A one-dimensional mixture of three Bose gases with contact repulsion

Spinless particles fill an infinite line, with ħ = 1, total density 1 and pair potentials λc δ(x − x′). We bound the ground-state energy per particle, E, at λ = 0.05, 0.1, 1 and 5.

Species | Density | Mass | c with A | c with B | c with C
A (boson) | 0.6 | 1 | 4 | 2 | 0
B (boson) | 0.1 | 2 | 2 | 2 | 2
C (boson) | 0.3 | 5 | 0 | 2 | 3

Bounds on E and e(γ) are rounded outwards (lower ones down, upper ones up). Gaps come from the printed numbers.

A Lieb–Liniger gas of density n, inverse mass μ and coupling g has the energy density μn³e(γ)/2, with γ = g/(μn). Here e rises from γ at weak coupling to π²/3, and is enclosed from its integral equation, at the unrounded γ. The lowest state of any symmetry is bosonic, so this is a lower bound for any set of species that share μ and g. Split H into such pieces, where the μ's of those that hold a species add to at most its 1/mass, and the g's of those that hold a pair to at most its λc. The pieces' energies add to a lower bound.

λ | Piece | n | μ | g | γ | e(γ) ≥ | Energy
0.05 | AB | 0.7 | 0.5 | 0.1 | 0.286 | 0.226157 | 0.0193930
0.05 | A | 0.6 | 0.5 | 0.1 | 0.333 | 0.258805 | 0.0139755
0.05 | C | 0.3 | 0.2 | 0.15 | 2.50 | 1.21172 | 0.0032716
So E ≥ 0.03664. Unused coupling: BC 0.1.
0.1 | AB | 0.7 | 0.5 | 0.2 | 0.571 | 0.4090 | 0.03507
0.1 | A | 0.6 | 0.5 | 0.2 | 0.667 | 0.4640 | 0.02506
0.1 | C | 0.3 | 0.2 | 0.3 | 5.00 | 1.768 | 0.00477
So E ≥ 0.0649. Unused coupling: BC 0.2.
1 | AB | 0.7 | 0.5 | 2 | 5.71 | 1.8787 | 0.16110
1 | A | 0.6 | 0.5 | 2 | 6.67 | 2.0035 | 0.10819
1 | C | 0.3 | 0.2 | 3 | 50.0 | 3.0421 | 0.00821
So E ≥ 0.2775. Unused coupling: BC 2.
5 | AB | 0.7 | 0.5 | 10 | 28.6 | 2.875 | 0.2465
5 | A | 0.6 | 0.5 | 10 | 33.3 | 2.929 | 0.1582
5 | C | 0.3 | 0.2 | 15 | 250 | 3.237 | 0.0087
So E ≥ 0.413. Unused coupling: BC 10.

From above, a group of species shares one Lieb–Liniger wavefunction, with μ averaged over its particles and g over its pairs. Groups that overlap are independent, and add the mean field λc n n′ for each two of their species. Separate domains divide the line; n is then the density inside one, and its energy is weighted by its share.

λ | Group | Domain (share) | n | μ | g | γ | e(γ) ≤ | Energy
0.05 | A | 1 (0.9) | 2/3 | 1 | 0.2 | 0.300 | 0.23608 | 0.031477
0.05 | C | 1 (0.9) | 1/3 | 0.2 | 0.15 | 2.25 | 1.1341 | 0.003780
0.05 | B | 2 (0.1) | 1 | 0.5 | 0.1 | 0.200 | 0.16463 | 0.004116
So E ≤ 0.03938.
0.1 | A | 1 (0.9) | 2/3 | 1 | 0.4 | 0.600 | 0.4259 | 0.05679
0.1 | C | 1 (0.9) | 1/3 | 0.2 | 0.3 | 4.50 | 1.682 | 0.00561
0.1 | B | 2 (0.1) | 1 | 0.5 | 0.2 | 0.400 | 0.3030 | 0.00758
So E ≤ 0.0700.
1 | A | 1 (0.89) | 60/89 | 1 | 4 | 5.93 | 1.910 | 0.26042
1 | C | 1 (0.89) | 30/89 | 0.2 | 3 | 44.5 | 3.014 | 0.01027
1 | B | 2 (0.11) | 10/11 | 0.5 | 2 | 4.40 | 1.664 | 0.03438
So E ≤ 0.3051.
5 | A | 1 (0.89) | 60/89 | 1 | 20 | 29.7 | 2.890 | 0.3940
5 | C | 1 (0.89) | 30/89 | 0.2 | 15 | 223 | 3.232 | 0.0110
5 | B | 2 (0.11) | 10/11 | 0.5 | 10 | 22.0 | 2.769 | 0.0572
So E ≤ 0.463.

Method | λ = 0.05 | λ = 0.1 | λ = 1 | λ = 5
E ≥, pieces of one species (0.02 s per λ) | 0.03148 | 0.0552 | 0.2253 | 0.325
E ≥, pieces of up to two species (0.04 s) | 0.03664 | 0.0649 | 0.2775 | 0.413
E ≥, pieces of up to three species (0.04 s) | 0.03664 | 0.0649 | 0.2775 | 0.413
E ≤, all independent | 0.04049 | 0.0733 | 0.4054 | 1.226
E ≤, one group | 0.04425 | 0.0825 | 0.4748 | 0.910
E ≤, all apart | 0.06784 | 0.1223 | 0.5632 | 0.886
E ≤, best grouping | 0.03938 | 0.0700 | 0.3051 | 0.463
best gap/upper bound | 7.0% | 7.3% | 9.0% | 11%